The hyperfine ground state of a vacancy with 21 nuclei

A spin 1/2, S₁, has H = Σ A S₁·I (model values, MHz) with 3 × ¹¹B (I = 3/2, A = 30), 6 × ¹¹B (I = 3/2, A = 20), 3 × ¹¹B (I = 3/2, A = 15), 6 × ¹¹B (I = 3/2, A = 5) and 3 × ¹¹B (I = 3/2, A = −2). Bound the lowest energy E₀.

Bounds are rounded outwards (lower ones down, upper ones up), term by term in the sums for δ and for the coupled state. Errors come from the printed bounds.

E₀ is at least the sum of the minima of H's parts, and for spins a ≤ b a dot product lies between −a(b+1) and ab. Nucleus by nucleus, E₀ ≥ −3×30×(1/2)×(3/2 + 1) − 6×20×(1/2)×(3/2 + 1) − 3×15×(1/2)×(3/2 + 1) − 6×5×(1/2)×(3/2 + 1) − 3×2×(1/2)×(3/2) = −360.75.

Call the groups' total spins S₂ to S₆. A star of bonds has no sign problem, so by Perron–Frobenius the ground state has each at its largest size, K = 3×3/2 = 9/2 for S₂, 6×3/2 = 9 for S₃, 3×3/2 = 9/2 for S₄, 6×3/2 = 9 for S₅ and 3×3/2 = 9/2 for S₆. Lieb–Mattis gives its total spin, S = |9/2 + 9 + 9/2 + 9 − 9/2 − 1/2| = 22. The collinear state gives E₀ ≤ −(1/2)×(30×9/2 + 20×9 + 15×9/2 + 5×9 + 2×9/2) = −218.25, and group by group E₀ ≥ −30×(1/2)×(9/2 + 1) − 20×(1/2)×(9 + 1) − 15×(1/2)×(9/2 + 1) − 5×(1/2)×(9 + 1) − 2×(1/2)×(9/2) = −253.25.

Slice the couplings into nested layers, each with one coupling to a sum of spins S(…):
  10 S₁·S₂ ≥ −10×(1/2)×(9/2 + 1) = −27.5
  5 S₁·S(2,3) ≥ −5×(1/2)×(27/2 + 1) = −36.25
  10 S₁·S(2,3,4) ≥ −10×(1/2)×(18 + 1) = −95
  5 S₁·S(2,3,4,5) ≥ −5×(1/2)×(27 + 1) = −70
  −2 S₁·S₆ ≥ −2×(1/2)×(9/2) = −4.5
So E₀ ≥ −233.25.

The negative couplings give at least −4.5, and the positive ones can be treated better. For spin 1/2 and A > 0 the ground state has every group up and the central spin down, mixed with single flip-flops. Its energy is −ΣAK/2 − δ, where the secular equation reads δ = Σ A²K/(2ΣAK + 2δ − A). Here 2ΣAK = 855 and A²K = 30²×9/2 = 4050, 20²×9 = 3600, 15²×9/2 = 1012.5, 5²×9 = 225. The right side falls with δ, so upper and lower bounds alternate, starting from half the largest A:
  δ ≤ 15 gives δ ≥ 4050/855 + 3600/865 + 1012.5/870 + 225/880 ≥ 4.73 + 4.16 + 1.16 + 0.25 = 10.3
  δ ≥ 10.3 gives δ ≤ 4050/845.6 + 3600/855.6 + 1012.5/860.6 + 225/870.6 ≤ 4.79 + 4.21 + 1.18 + 0.26 = 10.44
  δ ≤ 10.44 gives δ ≥ 4050/845.88 + 3600/855.88 + 1012.5/860.88 + 225/870.88 ≥ 4.787 + 4.206 + 1.176 + 0.258 = 10.427
  δ ≥ 10.427 gives δ ≤ 4050/845.854 + 3600/855.854 + 1012.5/860.854 + 225/870.854 ≤ 4.789 + 4.207 + 1.177 + 0.259 = 10.432
So E₀ ≥ −4.5 − (855/4 + 10.432) = −228.682.

From above, couple spins of sizes a and b to c (a ⊗ b → c), step by step. In a coupled state Sᵢ acts as gᵢS(X) (projection theorem), with g = 1 at first. Joining X to Y adds the energy G times the product S(X)·S(Y), where G = Σ A gᵢgⱼ over the bonds between them:
  Align S(2,3,4) to 18: g = 1/4 for spin 9/2 and 1/2 for spin 9.
  S₁ with S(2,3,4), 1/2 ⊗ 18 → 35/2: product (323.75 − 0.75 − 342)/2 = −9.5, G = 30×(1/4) + 20×(1/2) + 15×(1/4) = 21.25, energy −201.875; g scales by (0.75 − 9.5)/323.75 = −1/37 and 38/37.
  S(1,2,3,4) with S₅, 35/2 ⊗ 9 → 53/2: product (728.75 − 323.75 − 90)/2 = 157.5, G = 5×(−1/37) = −5/37, energy −1575/74; g scales by (323.75 + 157.5)/728.75 = 35/53 and 18/53.
  S(1…5) with S₆, 53/2 ⊗ 9/2 → 22: product (506 − 728.75 − 24.75)/2 = −123.75, G = −2×(−35/1961) = 70/1961, energy < −4.417.
So E₀ ≤ −201.875 − 1575/74 − 4.417 < −227.57, with S = 22.

Diagonalizing 1713 states certifies −228.635 ≤ E₀ ≤ −228.634 MHz. Measured from the upper end, and relative to the 10.384 that it gains below the collinear state, the errors are 1272% for nuclei, 237% for groups, 44% for layers, 0.46% for δ and 10% for the coupled state. At total Sᶻ = 22, ⟨Sᶻ⟩ ≈ −0.472 for S₁, 4.449 for S₂, 8.915 for S₃, 4.461 for S₄, 8.949 for S₅ and −4.302 for S₆.